A sum of squares for a compass model on an infinite decorated chain of four sites per cell

Each site has a spin ½ with Pauli matrices X, Y, Z, and a string is a product of these. H is the sum of h over all shifts of the site numbers by multiples of 4. Enclose the ground-state energy per cell, e₀, for
  (a) h = Z₁Z₄ + 3Z₂Z₃ + 4X₂X₆ + 3X₃X₄
  (b) h = X₁X₄ + Z₂Z₃ + X₂X₆ + Y₃Y₄
  (c) h = −Z₁Z₄ + Z₂Z₃ − X₂X₆ + X₃X₄

Bounds are rounded outwards (lower ones down, upper ones up). Unless stated otherwise, percentages come from the rounded numbers as printed.

(a) Giving each term its own lowest eigenvalue, e₀ ≥ −11. The aim is to write the energy as a constant plus squares A†A, whose means cannot be negative. H is unchanged by shifts. Average the ground state over them, and write ≃ between operators that then have equal means. In A†A, two strings with real coefficients leave a cross term only if they commute, and a relative factor i reverses that. Take
  A₁ = 8 + 9X₂X₆ − 2iZ₂Y₃X₄ − 4iX₂Y₆Z₇
    A₁†A₁ = 165 + 144X₂X₆ − 36Y₂Y₃X₄X₆ + 72Z₆Z₇ ≃ 165 + 144X₂X₆ − 36Y₂Y₃X₄X₆ + 72Z₂Z₃
  A₂ = 8 + 9X₃X₄ − 4iZ₁X₃Y₄ − 2iY₂Z₃X₆
    A₂†A₂ = 165 + 144X₃X₄ + 72Z₁Z₄ − 36Y₂Y₃X₄X₆
  A₃ = 4Z₂ + 3Z₃ + 2iY₃X₄ + 3iY₂X₆
    A₃†A₃ = 38 + 24Z₂Z₃ + 24X₂X₆ + 12X₃X₄ + 12Y₂Y₃X₄X₆
Let W = A₁†A₁ + A₂†A₂ + 6A₃†A₃, and compare it with the energy term by term:
operator | coefficient in W | in 72h
Z₁Z₄ | 72 | 72
Z₂Z₃ | 72 + 6·24 = 216 | 216
X₂X₆ | 144 + 6·24 = 288 | 288
X₃X₄ | 144 + 6·12 = 216 | 216
Y₂Y₃X₄X₆ | −36 − 36 + 6·12 = 0 | 0
1 | 165 + 165 + 6·38 = 558 | 0
So 72h ≃ W − 558. As ⟨W⟩ ≥ 0, e₀ ≥ −31/4 = −7.75.

For an upper bound, start from the uniform mixture with X₃X₄ = X₂X₆ = −1, repeated every four sites. With c = cos θ and s = sin θ, U = exp(iθG/2) has U†PU = cP + i·sPG if P anticommutes with G. Apply U, with all its repeats, in turn for
  G = Z₂Y₃X₄, c₁ = 24/25, s₁ = 7/25
  G = Z₁X₃Y₄, c₂ = 24/25, s₂ = 7/25
Only products of the fixed strings have nonzero means in the starting state, so ⟨Z₁Z₄⟩ = −c₁s₂ = −168/625, ⟨Z₂Z₃⟩ = −s₁c₂ = −168/625, ⟨X₂X₆⟩ = −c₁² = −576/625, ⟨X₃X₄⟩ = −c₁c₂ = −576/625. This gives ⟨h⟩ = −168/625 + 3·(−168/625) + 4·(−576/625) + 3·(−576/625) = −7.5264.

Hence −7.75 ≤ e₀ ≤ −7.5264, a gap of 3.0% of the trial energy's depth below the spectrum's mean (at 0). A ring of 12 sites, which the trial state does not fit, gives −5.893 (uncertified).

(b) Term by term, e₀ ≥ −4. Average as before. Take
  A₁ = 3 + Z₂Z₃ + 4Y₃Y₄ − 3iX₁Y₃Z₄
    A₁†A₁ = 35 + 6Z₂Z₃ + 24Y₃Y₄ − 6X₁Z₂X₃Z₄ + 24X₁X₄
  A₂ = 3 + 5Z₂Z₃ + iX₁Y₃Z₄ + 4iY₂Z₃X₆
    A₂†A₂ = 51 + 30Z₂Z₃ + 10X₁Z₂X₃Z₄ + 40X₂X₆
Let W = 5A₁†A₁ + 3A₂†A₂:
operator | in W | in 120h
X₁X₄ | 5·24 = 120 | 120
Z₂Z₃ | 5·6 + 3·30 = 120 | 120
X₂X₆ | 3·40 = 120 | 120
Y₃Y₄ | 5·24 = 120 | 120
X₁Z₂X₃Z₄ | 5·(−6) + 3·10 = 0 | 0
1 | 5·35 + 3·51 = 328 | 0
So 120h ≃ W − 328. Thus e₀ ≥ −41/15 ≥ −2.7334.

For an upper bound, take these blocks side by side (unnormalized, with Z = 1 on ↑), repeated every eight sites:
  |↑⟩ + |↓⟩ on site 1, with ⟨X₁⟩ = 1
  |↑↑⟩ + |↑↓⟩ − 3|↓↑⟩ + 3|↓↓⟩ on sites 3 and 4, with ⟨Z₃⟩ = ⟨X₄⟩ = −4/5, ⟨Y₃Y₄⟩ = −3/5
  |↑⟩ + |↓⟩ on site 5, with ⟨X₅⟩ = 1
  3|↑↑⟩ − 2|↑↓⟩ + 5|↓↑⟩ − 3|↓↓⟩ on sites 6 and 10, with ⟨X₆⟩ = 42/47, ⟨Z₆⟩ = −21/47, ⟨X₁₀⟩ = −42/47, ⟨Z₁₀⟩ = 21/47, ⟨X₆X₁₀⟩ = −38/47
  3|↑↑⟩ − 3|↑↓⟩ + |↓↑⟩ + |↓↓⟩ on sites 7 and 8, with ⟨Z₇⟩ = 4/5, ⟨X₈⟩ = −4/5, ⟨Y₇Y₈⟩ = −3/5
A term's mean is the product of its parts' means in the blocks. The terms of h and of its shift by 4 give e₀ ≤ [−4/5 + (21/47)·(−4/5) + (−42/47)·(42/47) − 3/5 − 4/5 + (−21/47)·(4/5) − 38/47 − 3/5]/2 ≤ −2.5609.

Hence −2.7334 ≤ e₀ ≤ −2.5609, a gap of 6.7% of the trial energy's depth below the spectrum's mean (at 0). A ring of 12 sites, which the trial state does not fit, gives −2.409.

(c) Term by term, e₀ ≥ −4. Average as before. Take
  A₁ = 3 + 5Z₂Z₃ − iZ₁X₃Y₄ − 4iY₂Z₃X₆
    A₁†A₁ = 51 + 30Z₂Z₃ + 10Z₁Z₂Y₃Y₄ − 40X₂X₆
  A₂ = 4 − 3Z₁Z₄ + 3X₃X₄ − iZ₂Y₃X₄
    A₂†A₂ = 35 − 24Z₁Z₄ + 24X₃X₄ − 6Z₁Z₂Y₃Y₄ + 6Z₂Z₃
Let W = 3A₁†A₁ + 5A₂†A₂:
operator | in W | in 120h
Z₁Z₄ | 5·(−24) = −120 | −120
Z₂Z₃ | 3·30 + 5·6 = 120 | 120
X₂X₆ | 3·(−40) = −120 | −120
X₃X₄ | 5·24 = 120 | 120
Z₁Z₂Y₃Y₄ | 3·10 + 5·(−6) = 0 | 0
1 | 3·51 + 5·35 = 328 | 0
So 120h ≃ W − 328. Thus e₀ ≥ −41/15 ≥ −2.7334.

For an upper bound, take these blocks side by side, repeated every four sites:
  |↓⟩ on site 1, with ⟨Z₁⟩ = −1
  2|↑↑↑⟩ + 2|↑↑↓⟩ − |↑↓↑⟩ − 6|↑↓↓⟩ + 2|↓↑↑⟩ + 3|↓↑↓⟩ − |↓↓↑⟩ − 4|↓↓↓⟩ on sites 2, 3 and 4, with ⟨X₂⟩ = 14/15, ⟨Z₄⟩ = −11/15, ⟨Z₂Z₃⟩ = −1/3, ⟨X₃X₄⟩ = −2/3
This gives ⟨h⟩ = −(−1)·(−11/15) − 1/3 − (14/15)·(14/15) − 2/3 = −586/225 ≤ −2.6044.

Hence −2.7334 ≤ e₀ ≤ −2.6044, a gap of 5.0% of the trial energy's depth below the spectrum's mean (at 0). A ring of 12 sites gives −2.652 (uncertified). Of the unrounded lower bound's slack in that ring, in shares rounded to add up, the squares in turn hold 97%, 3%.